A wire network of nine cells at flux 3/10 per square

· 1 2 ·
3 4 2 ·
5 6 2 7
5 8 9 ·

Equal digits mark the unit squares of one cell, and thin wires follow the cells' outlines. With f = 3/10 flux quanta per square, bound the lowest eigenvalue λ of (−i d/ds − a)², where a is the vector potential along a wire and junctions are Kirchhoff. In a superconductor, λ sets the Little–Parks shift of Tc.

Bounds are rounded outwards (lower ones down, upper ones up). Percentages come from the printed bounds.

From the picture's lower left corner, the junctions are at A(2, 4), B(1, 3), C(2, 3), D(0, 2), E(1, 2), F(2, 2), G(3, 2), H(1, 1), I(2, 1), J(3, 1), K(1, 0), L(2, 0). A ring of length P whose flux is δ from an integer costs at least (2πδ/P)². Share out each wire's kinetic energy among rings:

cells enclosed | wires | P | flux | level | share | share×level ≥
1 | AB AC BC | 4 | 3/10 | 9π²/400 | 1/4 | 0.0555
3 | BD BE DE | 4 | 3/10 | 9π²/400 | 1/4 | 0.0555
5 | DE DK EH HK | 6 | 3/5 | 4π²/225 | 1/2 | 0.0877
7 | GJ GJ′ | 4 | 3/10 | 9π²/400 | 1/4 | 0.0555
8 | HI HK IL KL | 4 | 3/10 | 9π²/400 | 1/4 | 0.0555
3, 4 | BC BD CF DE EF | 6 | 3/5 | 4π²/225 | 1/4 | 0.0438
8, 9 | HI HK IJ JL KL | 6 | 3/5 | 4π²/225 | 1/4 | 0.0438
1, 2, 4 | AB AG BE EF FI GJ IJ | 10 | 3/2 | π²/100 | 1/2 | 0.0493
2, 7, 9 | AC AG CF FI GJ′ IL JL | 12 | 3/2 | π²/144 | 1/2 | 0.0342
3, 4, 5, 8 | BC BD CF DK EF EH HI IL KL | 12 | 3/2 | π²/144 | 1/4 | 0.0171
3, 5, 8, 9 | BD BE DK EH HI IJ JL KL | 12 | 3/2 | π²/144 | 1/4 | 0.0171

No wire's shares may exceed 1 in all, and each wire collects share×level from every ring through it. The phase θ is for later.

wire | cells beside it | ℓ | θ = 2πf∫x dy | share used | cost per probability
AB | 1 | 2 | −3π/5 | 3/4 | 0.0555 + 0.0493 = 0.1048
AC | 1, 2 | 1 | −6π/5 | 3/4 | 0.0555 + 0.0342 = 0.0897
AG | 2 | 3 | −18π/5 | 1 | 0.0493 + 0.0342 = 0.0835
BC | 1, 4 | 1 | 0 | 3/4 | 0.0555 + 0.0438 + 0.0171 = 0.1164
BD | 3 | 2 | 0 | 1 | 0.0555 + 0.0438 + 0.0171 + 0.0171 = 0.1335
BE | 3, 4 | 1 | −3π/5 | 1 | 0.0555 + 0.0493 + 0.0171 = 0.1219
CF | 2, 4 | 1 | −6π/5 | 1 | 0.0438 + 0.0342 + 0.0171 = 0.0951
DE | 3, 5 | 1 | 0 | 1 | 0.0555 + 0.0877 + 0.0438 = 0.1870
DK | 5 | 3 | 0 | 1 | 0.0877 + 0.0171 + 0.0171 = 0.1219
EF | 4, 6 | 1 | 0 | 1 | 0.0438 + 0.0493 + 0.0171 = 0.1102
EH | 5, 6 | 1 | −3π/5 | 1 | 0.0877 + 0.0171 + 0.0171 = 0.1219
FI | 2, 6 | 1 | −6π/5 | 1 | 0.0493 + 0.0342 = 0.0835
GJ | 2, 7 | 1 | −9π/5 | 3/4 | 0.0555 + 0.0493 = 0.1048
GJ′ | 7 | 3 | −12π/5 | 3/4 | 0.0555 + 0.0342 = 0.0897
HI | 6, 8 | 1 | 0 | 1 | 0.0555 + 0.0438 + 0.0171 + 0.0171 = 0.1335
HK | 5, 8 | 1 | −3π/5 | 1 | 0.0877 + 0.0555 + 0.0438 = 0.1870
IJ | 2, 9 | 1 | 0 | 1 | 0.0438 + 0.0493 + 0.0171 = 0.1102
IL | 8, 9 | 1 | −6π/5 | 1 | 0.0555 + 0.0342 + 0.0171 = 0.1068
JL | 9 | 2 | −9π/5 | 1 | 0.0438 + 0.0342 + 0.0171 = 0.0951
KL | 8 | 1 | 0 | 1 | 0.0555 + 0.0438 + 0.0171 + 0.0171 = 0.1335

The cheapest wire bounds the whole, so λ ≥ 0.0835, set by AG and FI. From above, London's trial state has constant modulus. If its phase winds (0, 1, 0, 1, 1, 0, 0, 0, 0) times around the cells, its loop currents 2πj obey Kirchhoff's equations, with lengths as resistances and winding − flux as the source:

4j₁ − j₂ − j₄ = −3/10
−j₁ + 8j₂ − j₄ − j₆ − j₇ − j₉ = 1 − 9/10
4j₃ − j₄ − j₅ = −3/10
−j₁ − j₂ − j₃ + 4j₄ − j₆ = 1 − 3/10
−j₃ + 6j₅ − j₆ − j₈ = 1 − 3/5
−j₂ − j₄ − j₅ + 4j₆ − j₈ = −3/10
−j₂ + 4j₇ = −3/10
−j₅ − j₆ + 4j₈ − j₉ = −3/10
−j₂ − j₈ + 4j₉ = −3/10

Thus j ≈ (−0.04100, −0.00484, −0.03136, 0.14086, 0.03368, −0.05937, −0.07621, −0.10717, −0.10300), and Σj×(right side) ≈ 0.2370. Times 4π², over the total length 29, this gives λ ≤ 0.3227. The windings (0, 1, 0, 0, 1, 1, 0, 0, 0) give the next-lowest value, 0.3799.

Solving on each wire gives an exact count. The levels below k² number Σ⌊kℓ/π⌋ plus the negative pivots of the Hermitian matrix with diagonal Σ cot kℓ and off-diagonals −Σexp(iθ)/sin kℓ.

Here every kℓ is below π, so only the pivots count.

k | pivots, A to L | count
0.4711 | 2.85, 4.84, 3.26, 2.44, 4.77, 3.85, 1.56, 4.73, 5.66, 0.758, 2.33, 0.0060 | 0
0.4712 | 2.85, 4.84, 3.26, 2.44, 4.77, 3.84, 1.56, 4.73, 5.66, 0.754, 2.33, −0.0076 | 1

The count gives 0.221935 ≤ λ ≤ 0.222030. The rings reach 38% of that upper bound, and London's exceeds it by 45%.

The three methods at this and other fields:

flux f | rings' bound, best shares | λ | London's bound | windings
1/20 | 0.0206 | 0.0344 to 0.0345 | 0.0353 | (0, 0, 0, 0, 0, 0, 0, 0, 0)
1/10 | 0.0504 | 0.103 to 0.104 | 0.116 | (0, 1, 0, 0, 0, 0, 0, 0, 0)
1/5 | 0.0674 | 0.149 to 0.150 | 0.191 | (0, 1, 0, 0, 1, 0, 0, 0, 0)
3/10 | 0.0893 | 0.221935 to 0.222030 | 0.323 | (0, 1, 0, 1, 1, 0, 0, 0, 0)
2/5 | 0.0631 | 0.285 to 0.286 | 0.420 | (0, 1, 0, 1, 1, 0, 0, 1, 0)
1/2 | 0.133 | 0.289 to 0.290 | 0.465 | (0, 2, 0, 1, 1, 0, 0, 1, 0)